The order of the levels of a Woods–Saxon well

In the continuum in three dimensions, H = −21∇² + V(r), in MeV and fm, with V(r) = −50/(1 + e^((r − 5.5)/0.5)). A level's label starts with its number of radial nodes plus one. In what order do the lowest levels come, and how short a proof does each step have?

Bounds are rounded outwards (lower ones down, upper ones up), and each staircase's heights away from the curve that it bounds, sometimes with an extra margin. Gaps between levels come from the printed numbers.

At a fixed energy ε, the reduced radial function obeys w″ = Qw, with Q = ℓ(ℓ + 1)/r² + (V − ε)/21. By Sturm's theorem its zeros count the sector's levels below ε, and raising Q can only remove zeros. So a staircase above Q can prove that one level is below ε, and a staircase below Q that the next is above. The table lists consecutive levels from a validated integration, with the running number of states, not counting spin. It then gives the gap to the next level, between the middles of their intervals and relative to the lower one's binding energy, a separating ε, and the fewest steps found for the two staircases, with at most 60 each and round radii.

level | E between | states | gap | ε | steps
1s | −43.08 and −43.07 | 1 | 16% | −41 | 4 + 2
1p | −36.37 and −36.36 | 4 | 22% | −32 | 7 + 5
1d | −28.35 and −28.34 | 9 | 9.7% | −27 | 23 + 9
2s | −25.60 and −25.59 | 10 | 25% | −24 | 9 + 5
1f | −19.25 and −19.24 | 17 | 20% | −17 | 15 + 31
2p | −15.41 and −15.40 | 20 | 40% | −12 | 16 + 9
1g | −9.299 and −9.298 | 29 | 43% | −7 | 15 + 32
2d | −5.308 and −5.307 | 34 | 18% | – | none found
3s | −4.338 and −4.337 | 35 | – | – | –

Two of these pairs of staircases are written out below. On a step of height ±k², let a be k times its length. Then y = w′/w becomes k(y + k tanh a)/(k + y tanh a) for +k², and k(y − k tan a)/(k + y tan a) for −k². w starts at zero, and the last step adds a zero if it's entered with y < −k. A wall is an infinitely high step, which starts w at zero or ends the count. Each row gives the radius where a step ends, its height (proved in interval arithmetic), a, the new y and the zeros so far. The proof itself uses unrounded a and y.

For 1d < −27, Q = 6/r² + 9/7 − 50/(21(1 + e^(2r − 11))), and a staircase above Q must give at least one zero:
r | height | a | y | zeros
0.8 | wall | – | ∞ | 0
1.25 | 8.28 | 1.295 | 3.344 | 0
1.6 | 2.746 | 0.5800 | 2.049 | 0
1.9 | 1.25 | 0.3354 | 1.514 | 0
2.15 | 0.569 | 0.1886 | 1.204 | 0
2.4 | 0.206 | 0.1135 | 0.9658 | 0
2.6 | −0.048 | 0.04382 | 0.8013 | 0
2.8 | −0.2 | 0.08944 | 0.6558 | 0
3 | −0.319 | 0.1130 | 0.5229 | 0
3.2 | −0.412 | 0.1284 | 0.3981 | 0
3.4 | −0.485 | 0.1393 | 0.2782 | 0
3.7 | −0.541 | 0.2207 | 0.1044 | 0
4.2 | −0.59 | 0.3841 | −0.1953 | 0
4.4 | −0.547 | 0.1479 | −0.3180 | 0
4.6 | −0.473 | 0.1375 | −0.4415 | 0
4.8 | −0.363 | 0.1205 | −0.5645 | 0
5 | −0.214 | 0.09252 | −0.6850 | 0
5.2 | −0.029 | 0.03406 | −0.8006 | 0
5.4 | 0.183 | 0.08556 | −0.9093 | 0
5.6 | 0.406 | 0.1274 | −1.011 | 0
5.9 | 0.72 | 0.2546 | −1.138 | 0
6.5 | 1.144 | 0.6417 | −1.340 | 0
∞ | 1.365 | – | k ≈ 1.168 | 1

For 2s > −27, Q = 9/7 − 50/(21(1 + e^(2r − 11))), and a staircase below Q must give at most one zero:
r | height | a | y | zeros
3.8 | −1.1 | 3.985 | 0.9328 | 1
4.3 | −1.02 | 0.5050 | 0.2479 | 1
4.6 | −0.9 | 0.2846 | −0.02750 | 1
4.9 | −0.76 | 0.2615 | −0.2631 | 1
5.1 | −0.55 | 0.1483 | −0.3948 | 1
5.4 | −0.36 | 0.1800 | −0.5725 | 1
5.7 | −0.03 | 0.05196 | −0.7023 | 1
6.3 | 0.33 | 0.3447 | −0.8608 | 1
∞ | 0.88 | – | k ≈ 0.9381 | 1

For 2p < −12, Q = 2/r² + 4/7 − 50/(21(1 + e^(2r − 11))), and a staircase above Q must give at least two zeros:
r | height | a | y | zeros
0.35 | wall | – | ∞ | 0
0.64 | 14.52 | 1.105 | 4.749 | 0
0.91 | 3.08 | 0.4738 | 2.517 | 0
1.15 | 0.61 | 0.1874 | 1.667 | 0
1.4 | −0.29 | 0.1346 | 1.123 | 0
1.65 | −0.78 | 0.2208 | 0.7194 | 0
1.95 | −1.07 | 0.3103 | 0.3170 | 0
2.3 | −1.28 | 0.3960 | −0.1396 | 0
4.5 | −1.42 | 2.622 | 0.5086 | 1
4.8 | −1.25 | 0.3354 | 0.1026 | 1
5.1 | −0.99 | 0.2985 | −0.1973 | 1
5.4 | −0.66 | 0.2437 | −0.4250 | 1
5.7 | −0.32 | 0.1697 | −0.5991 | 1
6 | −0.01 | 0.03000 | −0.7340 | 1
6.5 | 0.34 | 0.2915 | −0.8844 | 1
∞ | 0.6 | – | k ≈ 0.7746 | 2

For 1g > −12, Q = 20/r² + 4/7 − 50/(21(1 + e^(2r − 11))), and a staircase below Q must give no zeros:
r | height | a | y | zeros
2.45 | 1.527 | 3.028 | 1.242 | 0
3 | 0.428 | 0.3598 | 0.8867 | 0
3.4 | −0.045 | 0.08485 | 0.6408 | 0
3.8 | −0.348 | 0.2360 | 0.3956 | 0
5 | −0.54 | 0.8818 | −0.3003 | 0
5.3 | −0.37 | 0.1825 | −0.4539 | 0
5.6 | −0.143 | 0.1134 | −0.5757 | 0
6.1 | 0.137 | 0.1851 | −0.7101 | 0
∞ | 0.557 | – | k ≈ 0.7463 | 0